Cutting benzo[a]pyrene into fragments: lower bounds in the Hubbard model

The molecule is C₂₀H₁₂, with the SMILES c1ccc2c(c1)cc1ccc3cccc4ccc2c1c34. Its 20 carbons, numbered in that order, have one π orbital each, and the 24 bonds are 1–2–3–4–5–6, 7–8–…–20, 1–6, 4–18, 5–7, 8–19, 11–20 and 15–20. The Hamiltonian is H = −t Σ hᵢⱼ + U Σ nᵢ↑nᵢ↓, where hᵢⱼ = Σσ (c†ᵢσ cⱼσ + h.c.) hops along a bond. Here t = 1 and U = 4, so energies are in units of t.

We bound E₀, the lowest energy of this finite lattice model with 20 π electrons, using interacting pieces of at most six atoms.

Bounds are rounded outwards (lower ones down, upper ones up), unless marked “about”. Gaps and percentages come from the printed numbers.

From above, the best determinant found, which breaks spin symmetry with |n↑ − n↓| up to 0.78, gives −11.034 and a matrix-product state of bond dimension 300 gives E₀ ≤ −13.372, with a hopping energy of −22.9. For a lower bound, put xᵢ = nᵢ − 1 and qᵢ = xᵢ²/2. Since Σxᵢ = 0, the on-site terms equal 4Σqᵢ. If H is cut into pieces, E₀ is at least the sum of their lowest eigenvalues, each taken over all electron numbers N and spins S (Anderson's bound).

Start with the stars (an atom and its neighbours). Each term is shared equally among those of the 20 pieces that contain it. Like pieces share a row.

piece | how many | N, S | energy ≥
−(1/2)(h₁₂ + h₂₃) + (4/3)(q₁ + q₂ + q₃) | 3 | 3, 1/2 | −0.7932
−(1/2)(h₁₆ + h₅₆) + (4/3)(q₁ + q₆) + q₅ | 8 | 3, 1/2 | −0.8247
−(1/2)(h₃₄ + h₄₅ + h₄,₁₈) + (4/3)q₃ + q₄ + q₅ + q₁₈ | 2 | 4, 1 | −1.1430
−(1/2)(h₄₅ + h₅₆ + h₅₇) + q₄ + q₅ + (4/3)(q₆ + q₇) | 4 | 4, 1 | −1.1152
−(1/2)(h₅₇ + h₇₈) + q₅ + q₈ + (4/3)q₇ | 1 | 3, 1/2 | −0.8558
−(1/2)(h₈,₁₉ + h₁₈,₁₉ + h₁₉,₂₀) + q₈ + q₁₈ + q₁₉ + q₂₀ | 2 | 4, 1 | −1.1701

So E₀ ≥ −3×0.7932 − 8×0.8247 − 2×1.1430 − 4×1.1152 − 0.8558 − 2×1.1701 = −18.9200. The pieces' ground states disagree: ⟨h₃₄⟩ is 0.99 in {3, 4, 5, 18} but 1.32 in {2, 3, 4} (the trial state has 0.91), and ⟨q₁₉⟩ is 0.089 in {11, 15, 19, 20} but 0.187 in {8, 18, 19, 20} (the trial state has 0.137). Moving a little of a term to the piece where it contributes the higher energy raises the sum.

The next table tunes the shares, then adds a free-electron piece that spans the whole graph (its minimum is −Σ|one-electron levels|), and then lets overlapping pieces trade terms Sᵢ·Sⱼ, xᵢxⱼ and longer hops that cancel in the sum.

pieces | how many | atoms in each | equal | tuned | free piece | trades | gap/hopping energy | seconds
bonds | 24 | 2 | −32.08 | −32.01 | −23.70 | −23.70 | 45% | 5.0
stars | 20 | 3–4 | −18.92 | −16.44 | −16.44 | −16.32 | 13% | 6.0
connected triples | 36 | 3 | −21.13 | −19.29 | −18.66 | −18.65 | 23% | 16
hexagons | 5 | 6 | −17.09 | −16.99 | −16.80 | −16.73 | 15% | 10
connected sets of four | 63 | 4 | −20.95 | −16.09 | −16.09 | −15.52 | 9.4% | 110
bonds with all their neighbours | 24 | 4–6 | −18.50 | −15.63 | −15.63 | −14.97 | 7.0% | 92

For the bonds with all their neighbours, the three steps remove 56%, 0% and 13% of the equal shares' gap. The stars end above the hexagons, although the latter have up to six atoms. Without the free piece, the tuned bonds do worse than simply dropping U, which gives about −28.22.

Here is a whole certificate on the hexagons, with the shares from the column “free piece” rounded. A piece's slack is its mean in the trial state less its bound.

piece | copies | N, S | energy ≥ | slack
−(h₁₂ + h₁₆ + h₂₃) − 0.8h₃₄ − 0.4h₄₅ − 0.9h₅₆ + 4(q₁ + q₂ + q₃ + q₆) + 2(q₄ + q₅) | 1 | 6, 0 | −3.212 | 0.375
−0.4h₄₅ − 0.6h₄,₁₈ − 0.9(h₅₇ + h₇₈) − 0.3(h₈,₁₉ + h₁₈,₁₉) + 2(q₄ + q₅ + q₁₈) + 4q₇ + 1.7q₈ + 0.7q₁₉ | 1 | 6, 0 | −2.303 | 0.706
−0.9(h₈₉ + h₁₀,₁₁) − 0.5(h₈,₁₉ + h₁₉,₂₀) − h₉,₁₀ − 0.6h₁₁,₂₀ + 2.3q₈ + 4(q₉ + q₁₀) + 2.2q₁₁ + 2.1q₁₉ + 1.9q₂₀ | 1 | 6, 0 | −2.837 | 0.821
−0.9(h₁₁,₁₂ + h₁₄,₁₅) − 0.2(h₁₁,₂₀ + h₁₅,₂₀) − (h₁₂,₁₃ + h₁₃,₁₄) + 1.8(q₁₁ + q₁₅) + 4(q₁₂ + q₁₃ + q₁₄) + 0.4q₂₀ | 1 | 6, 0 | −2.714 | 0.350
−0.9h₁₅,₁₆ − 0.6h₁₅,₂₀ − h₁₆,₁₇ − 0.8h₁₇,₁₈ − 0.4h₁₈,₁₉ − 0.3h₁₉,₂₀ + 2.2q₁₅ + 4(q₁₆ + q₁₇) + 2q₁₈ + 1.2q₁₉ + 1.7q₂₀ | 1 | 6, 0 | −2.559 | 0.578
−0.2(h₃₄ + h₄₅ + h₈,₁₉ + h₁₁,₂₀ + h₁₅,₂₀ + h₁₇,₁₈ + h₁₉,₂₀) − 0.4h₄,₁₈ − 0.1(h₅₆ + h₅₇ + h₇₈ + h₈₉ + h₁₀,₁₁ + h₁₁,₁₂ + h₁₄,₁₅ + h₁₅,₁₆) − 0.3h₁₈,₁₉ | 1 | free | −3.230 | 0.653

So E₀ ≥ −3.212 − 2.303 − 2.837 − 2.714 − 2.559 − 3.230 = −16.855. The slacks add up to 3.483, which is this certificate's gap, and 24% of that lies in the piece on {8, 9, 10, 11, 19, 20}. The best entry in the table of all the cuts gives −14.97 ≤ E₀ ≤ −13.372.